Cutting a C₁₂H₁₀ non-Kekulé diradical with two pentagons into fragments: lower bounds in the Hubbard model

The molecule is C₁₂H₁₀, with the SMILES [CH2]C1=CC(=C)C2=C1C([CH2])=CC2=C. Its 12 carbons, numbered in that order, have one π orbital each, and the 13 bonds are 1–2–3–4–5, 6–7–8–9, 10–11–12, 2–7, 4–6, 6–11 and 8–10. The Hamiltonian is H = −t Σ hᵢⱼ + U Σ nᵢ↑nᵢ↓, where hᵢⱼ = Σσ (c†ᵢσ cⱼσ + h.c.) hops along a bond. Here t = 1 and U = 4, so energies are in units of t.

We bound E₀, the lowest energy of this finite lattice model with 12 π electrons, using interacting pieces of at most six atoms.

Bounds are rounded outwards (lower ones down, upper ones up, after a tiny safety margin that can shift even round values), unless marked “about”. Gaps and percentages come from the printed numbers.

From above, the best determinant found, with Sᶻ = 2, gives −5.596 and a Lanczos vector of spin 0 over 853,776 determinants gives E₀ ≤ −6.765, with a hopping energy of −11.4. For a lower bound, put xᵢ = nᵢ − 1 and qᵢ = xᵢ²/2. Since Σxᵢ = 0, the on-site terms equal 4Σqᵢ, and any multiple μΣxᵢ can be subtracted. If H is cut into pieces, E₀ is at least the sum of their lowest eigenvalues, each taken over all electron numbers N and spins S (Anderson's bound).

Start with the pentagons with linking pieces. A linking piece is a bond that those rings miss, with its neighbours if that makes at most six. Each term is shared equally among those of the six pieces that contain it. Here μ = 0. Like pieces share a row.

piece | how many | N, S | energy ≥
−h₁₂ − (1/2)(h₂₃ + h₂₇) + 4q₁ + 2q₂ + (4/3)q₃ + q₇ | 4 | 4, 1 | −1.326
−(1/2)(h₂₃ + h₂₇ + h₃₄ + h₄₆ + h₆₇) + 2(q₂ + q₄) + (4/3)q₃ + q₆ + q₇ | 2 | 6, 0 | −1.643

So E₀ ≥ −4×1.326 − 2×1.643 = −8.590. The pieces' ground states disagree: ⟨h₂₃⟩ is 0.72 in {1, 2, 3, 7} but 1.17 in {2, 3, 4, 6, 7} (the symmetry-averaged trial state has 0.83), and ⟨q₆⟩ is 0.049 in {3, 4, 5, 6} but 0.213 in {6, 7, 8, 10, 11} (the trial state has 0.119). Moving a little of a term to the piece where it contributes the higher energy raises the sum.

The next table tunes the shares, then adds a free-electron piece that spans the whole graph (its minimum is −Σ|one-electron levels|), and then lets overlapping pieces trade terms Sᵢ·Sⱼ, xᵢxⱼ and longer hops that cancel in the sum. Each entry has its own tuned μ. A piece that lies inside a larger one is dropped.

pieces | how many | atoms in each | equal | tuned | free piece | trades | gap/hopping energy | seconds
bonds | 13 | 2 | −16.823 | −16.636 | −12.113 | −12.113 | 47% | 0.5
stars (an atom and its neighbours) | 8 | 3–4 | −9.518 | −8.069 | −8.069 | −8.001 | 11% | 0.9
connected triples | 20 | 3 | −11.144 | −10.256 | −9.887 | −9.705 | 26% | 1.7
pentagons with linking pieces | 6 | 4–5 | −8.559 | −7.900 | −7.900 | −7.705 | 8.2% | 1.6
connected sets of four | 34 | 4 | −11.160 | −8.064 | −8.064 | −7.776 | 8.9% | 7.1
bonds with all their neighbours | 9 | 5–6 | −9.352 | −7.681 | −7.681 | −7.247 | 4.2% | 16

For the bonds with all their neighbours, the three steps remove 65%, 0% and 17% of the equal shares' gap. Without the free piece, the tuned bonds do worse than simply dropping U, which gives about −14.60.

Here is a whole certificate on the bonds with all their neighbours, with the shares from the column “tuned” rounded. Here μ = 0. Copies are images under the symmetries of H. A piece's slack is its mean in the symmetry-averaged trial state less its bound.

piece | copies | N, S | energy ≥ | slack
−0.5(h₁₂ + h₂₃) − 0.25h₂₇ − 0.15h₃₄ + 1.9(q₁ + q₂) + 1.75q₃ − 0.1q₄ + 0.1q₇ | 4 | 5, 1/2 | −0.830 | 0.088
−0.5h₁₂ − 0.35h₂₃ − 0.55h₂₇ − 0.25h₆₇ − 0.2h₇₈ + 2.1q₁ + 2.2q₂ + 0.25q₃ + 0.05q₆ + 1.8q₇ | 4 | 6, 0 | −1.101 | 0.146
0.1(q₆ + q₇) | 1 | 2, 0 or 2, 1 | −0.001 | 0.025

So E₀ ≥ −4×0.830 − 4×1.101 − 0.001 = −7.725. The slacks of all copies add up to 0.961, which is this certificate's gap up to rounding, and 61% of that lies in the piece on {1, 2, 3, 6, 7, 8} and its images. The best entry in the table of all the cuts gives −7.247 ≤ E₀ ≤ −6.765.